Two-electron density-matrix bounds for H₂NBHBHNH₂ with its H1–N1–B1–B2 dihedral at 120°, (6e, 6o)

The model geometry is C2, with these bond lengths in Å: B1–N1, B2–N2 1.39; B1–B2 1.67; N1–H1, N2–H5 1.01; N1–H2, N2–H6 1.01; B1–H3, B2–H4 1.18. Angles: B2–B1–N1 123°, H3–B1–N1 114°, H1–N1–B1 124°, H2–N1–B1 124°. Dihedrals: N2–B2–B1–N1 91°, B2–B1–N1–H1 178°, H2–N1–B1–B2 0°, H4–B2–B1–N1 −90°, H3–B1–N1–H1 about −1°. From there the two halves turn rigidly about B1–N1, until the dihedral H1–N1–B1–B2 is 120°. H is the Coulomb Hamiltonian of 6 electrons in the 6 natural orbitals of a singlet CASSCF/6-31G solution, with 12 inner orbitals kept full. This finite model is defined by its integrals in double precision, and its lower bounds say nothing about the continuum.

Orbitals (main atomic weights; outer means beyond the valence shells):
1: σ(B1–N1); N1 2p 47%, B1 2p 27%
2: π(B2–N2); N2 2p 72%, B2 2p 17%
3: π(B1–N1); N1 2p 84%, B1 2p 10%
4: π*(B2–N2); B2 2p 37%, B1 2p 13%, N2 2p 10%, non-valence 28%
5: partly outer
6: σ*(B1–N1); B1 2p 32%, B1 2s 22%, N1 2p 17%, non-valence 12%

The determinant Φ with occupations |222000⟩ lies at −161.7287 hartree. E is H's lowest singlet eigenvalue, in millihartree (mEh) from there, and −E will be called the correlation energy. How closely does each positivity condition bound E, and what does it forbid?

Energy bounds are rounded outwards (lower ones down, upper ones up). The gaps and percentages that follow come from the printed numbers, and are rounded down where marked ≥.

⟨H⟩ is linear in the one- and two-electron density matrices (the moments), so its minimum under conditions that every state obeys is a lower bound, here certified in interval arithmetic. The minimizing moments are called the optimum. With annihilators a, occupations n = a†a and their total N, ⟨B†B⟩ ≥ 0 for any linear combination B of monomials aa (D), a†a† (Q) or a†a (G). For aaa (T1) or a†aa (T2), the three-electron terms cancel in ⟨B†B + BB†⟩ ≥ 0. The moments are spin-invariant, and obey the sum rules ⟨X(N − 6)⟩ = ⟨XS_z⟩ = 0 for X = 1 or a†a. So the 6 electrons form 6 singlet and 9 triplet pairs, as do the 6 holes. The 372 distinct moments fill blocks of these sizes.
operators | size
D, Q, spin 0 | 21
D, Q, spin 1 | 15
G, spin 0 | 36
G, spin 1 | 36
T1, spin 1/2 | 70
T1, spin 3/2 | 20
T2, spin 1/2 | 216
T2, spin 3/2 | 90

H couples Φ by V = 89 mEh to a function with occupations |202200⟩ that lies Δ = 1684 above it, so those two alone reach about Δ/2 − √(V² + Δ²/4) = −4.7. Full CI (175 singlet functions) gives a state Ψ with the leading weights |222000⟩ 0.972, |202200⟩ 0.0040, |121011⟩ 0.0038, |202110⟩ 0.0032, |022002⟩ 0.0029, |220020⟩ 0.0028 and occupations 1.985, 1.980, 1.979, 0.021, 0.020, 0.015. Ψ proves E ≤ −52.9385 and is numerically exact, so a lower bound's gap to that is its own slack. Among cheaper upper bounds, CISD (55 functions) gives −51.90, CISDT (120 functions) gives −51.94 and CISDTQ (165 functions) gives −52.9327.

In the ladder, Pauli caps each spin orbital at one electron. An eigenvalue is the least value of a condition's mean square over B with coefficients of norm 1, and the last column has those below −10⁻⁵ of the next two conditions, at each optimum.
conditions | E ≥ | gap | gap over −E | seconds | eigenvalues
D | −3120 | 3067.0615 | 5794% | 0.05 | Q −2.0, G −6.0
D+Pauli | −1962 | 1909.0615 | 3606% | 0.05 | Q −1.0, G −3.8
DQ | −141.7 | 88.7615 | 168% | 0.07 | G −0.22, T1 −0.080
DG | −54.585 | 1.6465 | 3.1% | 0.1 | Q −0.010, T1 −0.0070
DQG | −53.524 | 0.5855 | 1.1% | 0.2 | T1 −0.00079, T2 −0.0012
DQG+T1 | −53.213 | 0.2745 | 0.52% | 0.3 | T2 −0.00023
DQG+T2 | −52.9865 | 0.0480 | 0.091% | 1.6 | –
DQG+T1+T2 | −52.9863 | 0.0478 | 0.090% | 2.0 | –

D alone lets orbital 2 [π(B2–N2)] hold 2.77 electrons, and Pauli closes 38% of the D gap.

The D+Pauli optimum violates Q, for example on orbital 2 [π(B2–N2)]. For B = a†₂↑a†₂↓, B†B = (1−n₂↑)(1−n₂↓) = 1 − n₂↑ − n₂↓ + n₂↑n₂↓ has the mean 0.009 in Ψ, but −0.841 in that optimum. In all, Q closes 95% of the D+Pauli gap. Imposing this inequality alone gives E ≥ −1646, or 17% of the gain from Q.

The DQ optimum violates G, for example on orbitals 1 [σ(B1–N1)], 3 [π(B1–N1)], 5 [partly outer] and 6 [σ*(B1–N1)]. Take B₁ = a†₆↑a₁↑, B₂ = a†₆↓a₁↓, B₃ = a†₃↑a₅↑ and B₄ = a†₃↓a₅↓.
rounded mean of | Ψ | DQ
B₁†B₁ = n₁↑(1−n₆↑) = n₁↑ − n₁↑n₆↑ | 0.991 | 0.971
B₂†B₂ = n₁↓(1−n₆↓) = n₁↓ − n₁↓n₆↓ | 0.991 | 0.971
B₃†B₃ = (1−n₃↑)n₅↑ = n₅↑ − n₃↑n₅↑ | 0.007 | 0.023
B₄†B₄ = (1−n₃↓)n₅↓ = n₅↓ − n₃↓n₅↓ | 0.007 | 0.023
B₁†B₂ = a†₁↑a₆↑a†₆↓a₁↓ = −a†₁↑a†₆↓a₆↑a₁↓ | 0.003 | 0.000
B₁†B₃ = a†₁↑a₆↑a†₃↑a₅↑ = −a†₁↑a†₃↑a₆↑a₅↑ | 0.024 | 0.135
B₁†B₄ = a†₁↑a₆↑a†₃↓a₅↓ = −a†₁↑a†₃↓a₆↑a₅↓ | 0.035 | 0.132
B₂†B₃ = a†₁↓a₆↓a†₃↑a₅↑ = −a†₁↓a†₃↑a₆↓a₅↑ | 0.035 | 0.132
B₂†B₄ = a†₁↓a₆↓a†₃↓a₅↓ = −a†₁↓a†₃↓a₆↓a₅↓ | 0.024 | 0.135
B₃†B₄ = a†₅↑a₃↑a†₃↓a₅↓ = −a†₃↓a†₅↑a₅↓a₃↑ | 0.002 | 0.000
For B = B₁ + B₂ − 3B₃ − 3B₄, the last column gives ⟨B†B⟩ = 0.971 + 0.971 + 9×0.023 + 9×0.023 + 2×0.000 − 6×0.135 − 6×0.132 − 6×0.132 − 6×0.135 + 18×0.000 = −0.848, against 1.442 in Ψ. In all, G closes 99.3% of the DQ gap. Imposing this 4×4 block alone gives E ≥ −135.0, or 7.6% of the gain from G. All of G on these 4 orbitals gives E ≥ −116.2, or 29% of that gain.

The DG optimum violates Q, for example on orbitals 2 [π(B2–N2)], 3 [π(B1–N1)] and 4 [π*(B2–N2)]. Take B₁ = a†₄↑a†₄↓, B₂ = a†₂↑a†₂↓ and B₃ = a†₃↑a†₃↓.
rounded mean of | Ψ | DG
B₁†B₁ = (1−n₄↑)(1−n₄↓) = 1 − n₄↑ − n₄↓ + n₄↑n₄↓ | 0.9841 | 0.9844
B₂†B₂ = (1−n₂↑)(1−n₂↓) = 1 − n₂↑ − n₂↓ + n₂↑n₂↓ | 0.0095 | 0.0091
B₃†B₃ = (1−n₃↑)(1−n₃↓) = 1 − n₃↑ − n₃↓ + n₃↑n₃↓ | 0.0064 | 0.0054
B₁†B₂ = a₄↓a₄↑a†₂↑a†₂↓ = a†₂↑a†₂↓a₄↓a₄↑ | −0.0634 | −0.0648
B₁†B₃ = a₄↓a₄↑a†₃↑a†₃↓ = a†₃↑a†₃↓a₄↓a₄↑ | −0.0298 | −0.0340
B₂†B₃ = a₂↓a₂↑a†₃↑a†₃↓ = a†₃↑a†₃↓a₂↓a₂↑ | 0.0006 | −0.0049
For B = B₁ + 7B₂ + 7B₃, the last column gives ⟨B†B⟩ = 0.9844 + 49×0.0091 + 49×0.0054 − 14×0.0648 − 14×0.0340 − 98×0.0049 = −0.1685, against 0.5172 in Ψ. In all, Q closes 64% of the DG gap. Imposing this 3×3 block alone gains next to nothing. All of Q on these 3 orbitals gains next to nothing.

The DQG optimum violates T1, for example on orbitals 1 [σ(B1–N1)], 3 [π(B1–N1)], 4 [π*(B2–N2)], 5 [partly outer] and 6 [σ*(B1–N1)]. Take B₁ = a₄↑a₃↓a₃↑, B₂ = a₅↑a₃↓a₃↑ and B₃ = a₆↓a₃↑a₁↑ (braces are anticommutators).
rounded mean of | Ψ | DQG
{B₁†, B₁} = n₃↑n₃↓n₄↑ + (1−n₃↑)(1−n₃↓)(1−n₄↑) = 1 − n₃↑ − n₃↓ − n₄↑ + n₃↑n₃↓ + n₃↑n₄↑ + n₃↓n₄↑ | 0.01069 | 0.01041
{B₂†, B₂} = n₃↑n₃↓n₅↑ + (1−n₃↑)(1−n₃↓)(1−n₅↑) | 0.00530 | 0.00511
{B₃†, B₃} = n₁↑n₃↑n₆↓ + (1−n₁↑)(1−n₃↑)(1−n₆↓) | 0.00263 | 0.00224
{B₁†, B₂} = [n₃↑n₃↓ − (1−n₃↑)(1−n₃↓)]a†₄↑a₅↑ = −(1 − n₃↑ − n₃↓)a†₄↑a₅↑ | −0.00711 | −0.00728
{B₁†, B₃} = −[n₃↑ + (1−n₃↑)]a†₃↓a†₄↑a₆↓a₁↑ = −a†₃↓a†₄↑a₆↓a₁↑ | 0.00033 | 0.00044
{B₂†, B₃} = −[n₃↑ + (1−n₃↑)]a†₃↓a†₅↑a₆↓a₁↑ = −a†₃↓a†₅↑a₆↓a₁↑ | 0.00057 | 0.00079
For B = 2B₁ + 3B₂ − B₃, the last column gives ⟨B†B + BB†⟩ = 4×0.01041 + 9×0.00511 + 0.00224 − 12×0.00728 − 4×0.00044 − 6×0.00079 = −0.00399, against 0.00303 in Ψ. In all, T1 closes 53% of the DQG gap. Imposing this 3×3 block alone gives E ≥ −53.518, or 1.9% of the gain from T1. All of T1 on these 5 orbitals gives E ≥ −53.379, or 47% of that gain.

The DQG optimum violates T2, for example on orbitals 1 [σ(B1–N1)], 2 [π(B2–N2)], 3 [π(B1–N1)], 4 [π*(B2–N2)], 5 [partly outer] and 6 [σ*(B1–N1)]. Take B₁ = a†₆↓a₄↑a₃↑, B₂ = a†₆↓a₅↑a₂↑, B₃ = a†₆↓a₅↑a₃↑ and B₄ = a†₃↓a₃↑a₁↑, with {B₂†, B₄} = 0.
rounded mean of | Ψ | DQG
{B₁†, B₁} = n₃↑n₄↑(1−n₆↓) + (1−n₃↑)(1−n₄↑)n₆↓ = n₆↓ + n₃↑n₄↑ − n₃↑n₆↓ − n₄↑n₆↓ | 0.00765 | 0.00777
{B₂†, B₂} = n₂↑n₅↑(1−n₆↓) + (1−n₂↑)(1−n₅↑)n₆↓ | 0.00593 | 0.00564
{B₃†, B₃} = n₃↑n₅↑(1−n₆↓) + (1−n₃↑)(1−n₅↑)n₆↓ | 0.00384 | 0.00376
{B₄†, B₄} = n₁↑n₃↑(1−n₃↓) + (1−n₁↑)(1−n₃↑)n₃↓ | 0.00254 | 0.00249
{B₁†, B₂} = [(1−n₆↓) + n₆↓]a†₃↑a†₄↑a₅↑a₂↑ = a†₃↑a†₄↑a₅↑a₂↑ | 0.00143 | 0.00146
{B₁†, B₃} = [n₃↑(1−n₆↓) − (1−n₃↑)n₆↓]a†₄↑a₅↑ = (n₃↑ − n₆↓)a†₄↑a₅↑ | −0.00483 | −0.00511
{B₁†, B₄} = −[n₃↑ + (1−n₃↑)]a†₃↓a†₄↑a₆↓a₁↑ = −a†₃↓a†₄↑a₆↓a₁↑ | 0.00033 | 0.00044
{B₂†, B₃} = [n₅↑(1−n₆↓) − (1−n₅↑)n₆↓]a†₂↑a₃↑ = (n₅↑ − n₆↓)a†₂↑a₃↑ | 0.00053 | 0.00056
{B₃†, B₄} = −[n₃↑ + (1−n₃↑)]a†₃↓a†₅↑a₆↓a₁↑ = −a†₃↓a†₅↑a₆↓a₁↑ | 0.00057 | 0.00079
For B = 2B₁ − B₂ + 3B₃ − B₄, the last column gives ⟨B†B + BB†⟩ = 4×0.00777 + 0.00564 + 9×0.00376 + 0.00249 − 4×0.00146 − 12×0.00511 − 4×0.00044 − 6×0.00056 − 6×0.00079 = −0.00397, against 0.00203 in Ψ. In all, T2 closes 92% of the DQG gap. Imposing this 4×4 block alone gives E ≥ −53.515, or 1.7% of the gain from T2.

T2 closes 83% of the DQG+T1 gap. Its eigenvalue −0.00023 at that optimum belongs to B = 0.42 n₄↑a₂↑ + 0.41 n₄↓a₂↑ − 0.37 n₂↓a₂↑ − 0.21 a†₄↑a₅↑a₂↑ − 0.21 a†₄↓a₅↓a₂↑ + …

The optima's moments, here and above, are uncertified. In this selection, n with no arrow counts both spins, and S is an orbital's spin.
rounded mean of | Ψ | DQG+T1+T2 | DQG+T1 | DQG | DQ
n₁ | 1.985 | 1.985 | 1.985 | 1.984 | 1.943
n₂ | 1.980 | 1.980 | 1.979 | 1.979 | 1.981
n₃ | 1.979 | 1.979 | 1.979 | 1.978 | 1.943
n₄ | 0.021 | 0.021 | 0.022 | 0.022 | 0.035
n₅ | 0.020 | 0.020 | 0.021 | 0.021 | 0.046
n₆ | 0.015 | 0.015 | 0.015 | 0.015 | 0.052
a†₄↑a†₄↓a₂↓a₂↑ | −0.063 | −0.063 | −0.063 | −0.064 | −0.082
a†₆↑a†₆↓a₁↓a₁↑ | −0.054 | −0.055 | −0.055 | −0.056 | −0.154
a†₅↑a†₅↓a₃↓a₃↑ | −0.053 | −0.053 | −0.053 | −0.053 | −0.114
S₄·S₅ | −0.005 | −0.005 | −0.005 | −0.005 | −0.009

So −52.9863 ≤ E ≤ −52.9385. CISD provably holds at least 51.90/53.524 ≥ 96.9% of the correlation energy by DQG, and 51.90/52.9863 ≥ 97.9% by DQG+T1+T2.